Two-dimensional H₂⁺ at a bond length of 0.4 in an elliptical cavity: a lower bound from the local energy, built term by term

An electron moves in the xz plane around two fixed nuclei on the z axis: A, of charge 1, at z = −0.2, and B, of charge 1, at z = 0.2. Its distances are a from A and b from B. A hard wall confines it to a + b ≤ 2. E is the ground-state energy. In atomic units, without the constant Coulomb energy between A and B,
  H = −∇²/2 + V, with V = −1/a − 1/b.
A large variational calculation gives E ≈ −4.95390 (computed). The task is to prove a lower bound without a basis set.

The configurations are |a − b| ≤ 0.4 ≤ a + b ≤ 2. Let c = (a² + b² − 0.16)/(2ab), the cosine of the angle between the directions to A and B. The lowest state is unique and has no nodes, so it is a function of a and b that is symmetric in a and b. With Δ = ∇²,
  |∇a|² = 1, |∇b|² = 1, ∇a·∇b = c, Δa = 1/a, Δb = 1/b.

The local energy of φ = exp(−S) is
  W = Hφ/φ = V + ΔS/2 − |∇S|²/2.
For any state ψ of this form, integration by parts gives ⟨ψ|H − W|ψ⟩ = ∫|∇ψ − ψ∇φ/φ|²/2 ≥ 0, so E ≥ inf W (Barta's inequality). Here S must be finite inside the region. It may have cusps, but no kink across a line, which would add a delta function to W. W is concave in the coefficients of S, so optimizing them is a convex problem with one constraint for each configuration, and only a few constraints are active. Adding a multiple of f to S changes W at the rate Δf/2 − ∇S·∇f. It can raise the best bound by at most its coefficient times the sum of these rates, weighted by the active constraints' Lagrange multipliers. Limits are for ε → 0⁺. Where W diverges, the constraint is that its leading coefficient is not negative, and the rates are those of that coefficient. The rates use the printed coefficients. Multipliers and optimized values are only computed. The multipliers add up to 1, apart from those where W diverges, and negligible ones are left out. “Proved” means that W ≥ the bound, with its denominators cleared, was verified rigorously for all configurations by Bernstein subdivision. Proved bounds are rounded down, and the gaps and their percentages come from the bounds and E as printed.

Start with S = α(a + b) + β ln(2 − a − b), for which
  W = (α − 2)/(2a) + (α − 2)/(2b) − β/(2a(2 − a − b)) − β/(2b(2 − a − b)) − β/(2 − a − b)² − βc/(2 − a − b)² − (α − β/(2 − a − b))² − c(α − β/(2 − a − b))².
With β = 0 and α = 2, E ≥ −8 is proved, which leaves a gap of 3.0 to the computed E.
At the optimum, the active constraints are:
  (1) a = 0.7, b = 0.3 (on the axis, on the side of B): W = −2α² + 4αβ − 2β² + 50α/21 − 92β/21 − 100/21, multiplier 1
  (2) a = 0.4 + ε, b = ε (at B): εW → α/2 − 5β/16 − 1, multiplier 11
  (3) a = 1 − ε, b = 1 − ε (at the wall, in the midplane): ε²W → −0.48β² − 0.48β, multiplier 0.22
Constraint (1) lies on a = 0.4 + b, where
  W = (α − 2)/(2b) + 5(α − 2)/(2(2 + 5b)) − 25β/(4(2 + 5b)(4 − 5b)) − 5β/(4b(4 − 5b)) − 25β/(2(4 − 5b)²) − (2α − 5β/(4 − 5b))²/2.

Each new term comes from a scan of simple ones, with constants sized from the variational wave function. Every candidate in turn is added, with all the coefficients roughly optimized, and one is picked by how much of the gap it closes, with a penalty for a long Δf. The other candidates shown are sampled afterwards, favouring those that gain, but leaving out any that beat it or nearly tie. Pairs of the candidates shown are tried too, though some may be skipped. A pair is kept only if it looks clearly better than those tried that include the term picked and have no tiny coefficient. The search also tries dropping a term that it added earlier, or changing any constant in it. These tries are reported only when they are adopted.

Round 1. About 45 candidates are tried for a term γf, including these:
  f = ab/(0.2 + a + b), Δf = a/(b(0.2 + a + b)) + b/(a(0.2 + a + b)) + 2c/(0.2 + a + b) − a(3 + 2c)/(0.2 + a + b)² − b(3 + 2c)/(0.2 + a + b)² + 4ab(1 + c)/(0.2 + a + b)³.
  f = 1/(a + b), Δf = −1/(a(a + b)²) − 1/(b(a + b)²) + 4(1 + c)/(a + b)³.
  f = (a − b)⁴, Δf = 4(a − b)³/a − 4(a − b)³/b + 24(1 − c)(a − b)².
  f = (a − b)², Δf = 8 − 2a/b − 2b/a − 4c.
  f = ab/(a + b), Δf = −(8ab − 25a⁴ − 25a³b − 25ab³ − 25b⁴)/(25ab(a + b)³).
One more from the sample is left out, because its weighted sum of rates is unreliable.
With all the coefficients optimized again:
  f | rates at (1), (2), (3) | weighted sum | best γ | bound
  ab/(0.2 + a + b) | −1.4, 0.33, 0 | 2.2 | 1.7 | −5.6
  1/(a + b) | 9.6, −3.1, 0 | −25 | no gain (meaning under about 1% of what is left to gain)
  (a − b)⁴ | −0.24, −0.13, 0 | −1.7 | −1.5 | −6.2
  (a − b)² | −0.76, −0.4, 0 | −5.2 | −0.64 | −5.2
  ab/(a + b) | −1.6, 0.5, 0 | 3.9 | 1.3 | −6.0
Keep (a − b)², so that S = α(a + b) + β ln(2 − a − b) + γ(a − b)².
With γ = −0.64, β = −0.4 and α = 1.27, E ≥ −5.17 is proved, which leaves a gap of 0.22.
At the optimum, the active constraints are:
  (1) a = 0.387, b = 0.09 (on the side of B): multiplier 0.6
  (2) a = 0.84, b = 0.54 (on the side of B): multiplier 0.4

Round 2. About 45 candidates are tried for a term δf, including these:
  f = ln(2 + a + b), Δf = 1/(a(2 + a + b)) + 1/(b(2 + a + b)) − 2(1 + c)/(2 + a + b)².
  f = 1/(a + b).
  f = ab, Δf = a/b + b/a + 2c.
  f = (a + b)², Δf = 8 + 2a/b + 2b/a + 4c.
  f = a² + b², Δf = 8.
  f = a²/(1 + a) + b²/(1 + b), Δf = 4/(1 + a) − 5a/(1 + a)² + 2a²/(1 + a)³ + 4/(1 + b) − 5b/(1 + b)² + 2b²/(1 + b)³.
  f = (a + b)³, Δf = 3a²/b + 21a + 3b²/a + 21b + 12ac + 12bc.
With all the coefficients optimized again:
  f | rates at (1), (2) | weighted sum | best δ | bound
  ln(2 + a + b) | 1.4, −1.9 | 0.08 | 0.56 | −5.136
  1/(a + b) | 0.83, 4.5 | 2.3 | no gain
  ab | 1.4, −3.1 | −0.4 | −0.26 | −5.112
  (a + b)² | 5.6, −12 | −1.4 | −0.067 | −5.112
  a² + b² | 2.8, −6.1 | −0.76 | −0.13 | −5.112
  a²/(1 + a) + b²/(1 + b) | 1.8, −3.3 | −0.24 | −0.11 | −5.148
  (a + b)³ | 5.4, −17 | −3.6 | −0.058 | −5.008
Keep (a + b)³, so that S = α(a + b) + β ln(2 − a − b) + γ(a − b)² + δ(a + b)³.
With δ = −0.058, γ = −0.62, β = −1 and α = 0.933, E ≥ −5.009 is proved, which leaves a gap of 0.055.
At the optimum, the active constraints are:
  (1) a = 0.415, b = 0.119 (on the side of B): multiplier 0.83
  (2) a = 0.846, b = 0.551 (on the side of B): multiplier 0.17
  (3) a = 1 − ε, b = 1 − ε (at the wall, in the midplane): ε²W → −0.48β² − 0.48β, multiplier 0.41

Round 3. About 40 candidates are tried for a term ηf, including these:
  f = (a − b)⁴.
  f = ln(a + b), Δf = 4/(25ab(a + b)²).
  f = ln(0.2 + (a − b)²), Δf = 4(2 − 35a² + 70ab − 35b²)/(5ab(1 + 5a² − 10ab + 5b²)²).
  f = ab/(0.05 + ab), Δf = 8(2 − 25a² − 25b²)(20ab − 1)/(5ab(1 + 20ab)³).
With all the coefficients optimized again:
  f | rates at (1), (2), (3) | weighted sum | best η | bound
  (a − b)⁴ | 0.52, 0.055, 0 | 0.44 | 0.096 | −4.967
  ln(a + b) | −1.7, −6.1, 0 | −2.4 | −0.0036 | −5.002
  ln(0.2 + (a − b)²) | −3.1, −0.32, 0 | −2.6 | −0.014 | −4.974
  ab/(0.05 + ab) | −5.7, −1.4, 0 | −5.0 | −0.0039 | −4.994
Keep (a − b)⁴, so that S = α(a + b) + β ln(2 − a − b) + γ(a − b)² + δ(a + b)³ + η(a − b)⁴.
With η = 0.096, δ = −0.057, γ = −0.636, β = −1 and α = 0.924, E ≥ −4.968 is proved, which leaves a gap of 0.014.
At the optimum, the active constraints are:
  (1) a = 0.374, b = 0.166 (on the side of B): multiplier 0.6697
  (2) a = 0.47, b = 0.07 (on the axis, on the side of B): multiplier 0.19
  (3) a = 0.83, b = 0.62 (on the side of B): multiplier 0.14
  (4) a = 0.9, b = 0.5 (on the axis, on the side of B): multiplier 0.0003
  (5) a = 1 − ε, b = 1 − ε (at the wall, in the midplane): ε²W → −0.48β² − 0.48β, multiplier 0.37

Round 4. About 35 candidates are tried for a term ζf, including these:
  f = ab.
  f = ln(a + b).
  f = b/(1 + a) + a/(1 + b), Δf = 1/(b(1 + a)) − b/(a(1 + a)²) − 2c/(1 + a)² + 2b/(1 + a)³ + 1/(a(1 + b)) − a/(b(1 + b)²) − 2c/(1 + b)² + 2a/(1 + b)³.
  f = 1/(a + b).
  f = ln(a² + b²), Δf = 16/(25(a² + b²)²).
  f = (a − b)⁶, Δf = 6(a − b)⁵/a − 6(a − b)⁵/b + 60(1 − c)(a − b)⁴.
  f = ab/(2 + a + b), Δf = a/(b(2 + a + b)) + b/(a(2 + a + b)) + 2c/(2 + a + b) − a(3 + 2c)/(2 + a + b)² − b(3 + 2c)/(2 + a + b)² + 4ab(1 + c)/(2 + a + b)³.
With all the coefficients optimized again:
  f | rates at (1), (2), (3), (4), (5) | weighted sum | best ζ | bound
  ab | 0.46, 2.7, −4.6, −4.1, 0 | 0.18 | 0.038 | −4.9639
  ln(a + b) | −1.7, −3.2, −6.1, −6.4, 0 | −2.6 | −0.0043 | −4.9602
  b/(1 + a) + a/(1 + b) | 0.67, −1.7, −2.8, −2.9, 0 | −0.27 | −0.022 | −4.9644
  1/(a + b) | 9.9, 19, 4.8, 5.3, 0 | 11 | 0.0011 | −4.9582
  ln(a² + b²) | 1.4, −8.6, −12, −12, 0 | −2.4 | −0.0012 | −4.9654
  (a − b)⁶ | 0.050, −0.37, 0.0062, −0.027, 0 | −0.036 | −0.026 | −4.9663
  ab/(2 + a + b) | 0.092, 0.91, −1.2, −1.1, 0 | 0.066 | 0.098 | −4.9640
Keep 1/(a + b), so that S = α(a + b) + β ln(2 − a − b) + γ(a − b)² + δ(a + b)³ + η(a − b)⁴ + ζ/(a + b).
With ζ = 0.00108, η = 0.096, δ = −0.058, γ = −0.6348, β = −1 and α = 0.92635, E ≥ −4.9584 is proved, which leaves a gap of 0.0045.
At the optimum, the active constraints are:
  (1) a = 0.342, b = 0.134 (on the side of B): multiplier 0.459
  (2) a = 0.66, b = 0.45 (on the side of B): multiplier 0.42
  (3) a = 0.76, b = 0.36 (on the axis, on the side of B): multiplier 0.07
  (4) a = 0.437, b = 0.037 (on the axis, on the side of B): multiplier 0.05
  (5) a = 0.3, b = 0.1 (between A and B, on the side of B): multiplier 0.001
  (6) a = 0.4 + ε, b = ε (at B): εW → α/2 − 5β/16 − 2γ/5 + 6δ/25 − 25ζ/8 − 16η/125 − 1, multiplier 1
  (7) a = 1 − ε, b = 1 − ε (at the wall, in the midplane): ε²W → −0.48β² − 0.48β, multiplier 0.41
Constraint (5) lies on a = 0.2 + 0.5ℓ, b = 0.2 − 0.5ℓ for some ℓ, where
  W = 4γ + 24ηℓ² + (200α − 125β + 96δ − 1250ζ − 400)/(40(2 + 5ℓ)) + 10γℓ/(2 + 5ℓ) + 20ηℓ³/(2 + 5ℓ) + (200α − 125β + 96δ − 1250ζ − 400)/(40(2 − 5ℓ)) − 10γℓ/(2 − 5ℓ) − 20ηℓ³/(2 − 5ℓ) − (4γℓ + 8ηℓ³)²/2.

Round 5. About 30 candidates are tried for a term κf, including these:
  f = (a − b)⁶.
  f = ln(0.05 + (a − b)²), Δf = 16(2 − 65a² + 130ab − 65b²)/(5ab(1 + 20a² − 40ab + 20b²)²).
  f = a²/(1 + a) + b²/(1 + b).
  f = ab/(a + b).
With all the coefficients optimized again:
  f | best κ | bound
  (a − b)⁶ | −0.026 | −4.9572
  ln(0.05 + (a − b)²) | −0.00011 | −4.9576
  a²/(1 + a) + b²/(1 + b) | −0.0033 | −4.9581
  ab/(a + b) | no gain
Keep (a − b)⁶, so that S = α(a + b) + β ln(2 − a − b) + γ(a − b)² + δ(a + b)³ + η(a − b)⁴ + ζ/(a + b) + κ(a − b)⁶.
With κ = −0.026, ζ = 0.00108, η = 0.102, δ = −0.058, γ = −0.635, β = −1 and α = 0.92617, E ≥ −4.9573 is proved, which leaves a gap of 0.0034.

In all, S = 0.92617(a + b) − ln(2 − a − b) − 0.635(a − b)² − 0.058(a + b)³ + 0.102(a − b)⁴ + 0.00108/(a + b) − 0.026(a − b)⁶
gives E ≥ −4.9573. The gap is 0.11% of the first one. Optimized, all the terms give −4.9572, and leaving out one that was added earlier would give:
  without (a − b)²: −5.59
  without (a + b)³: −5.112
  without (a − b)⁴: −4.9718
  without 1/(a + b): −4.9663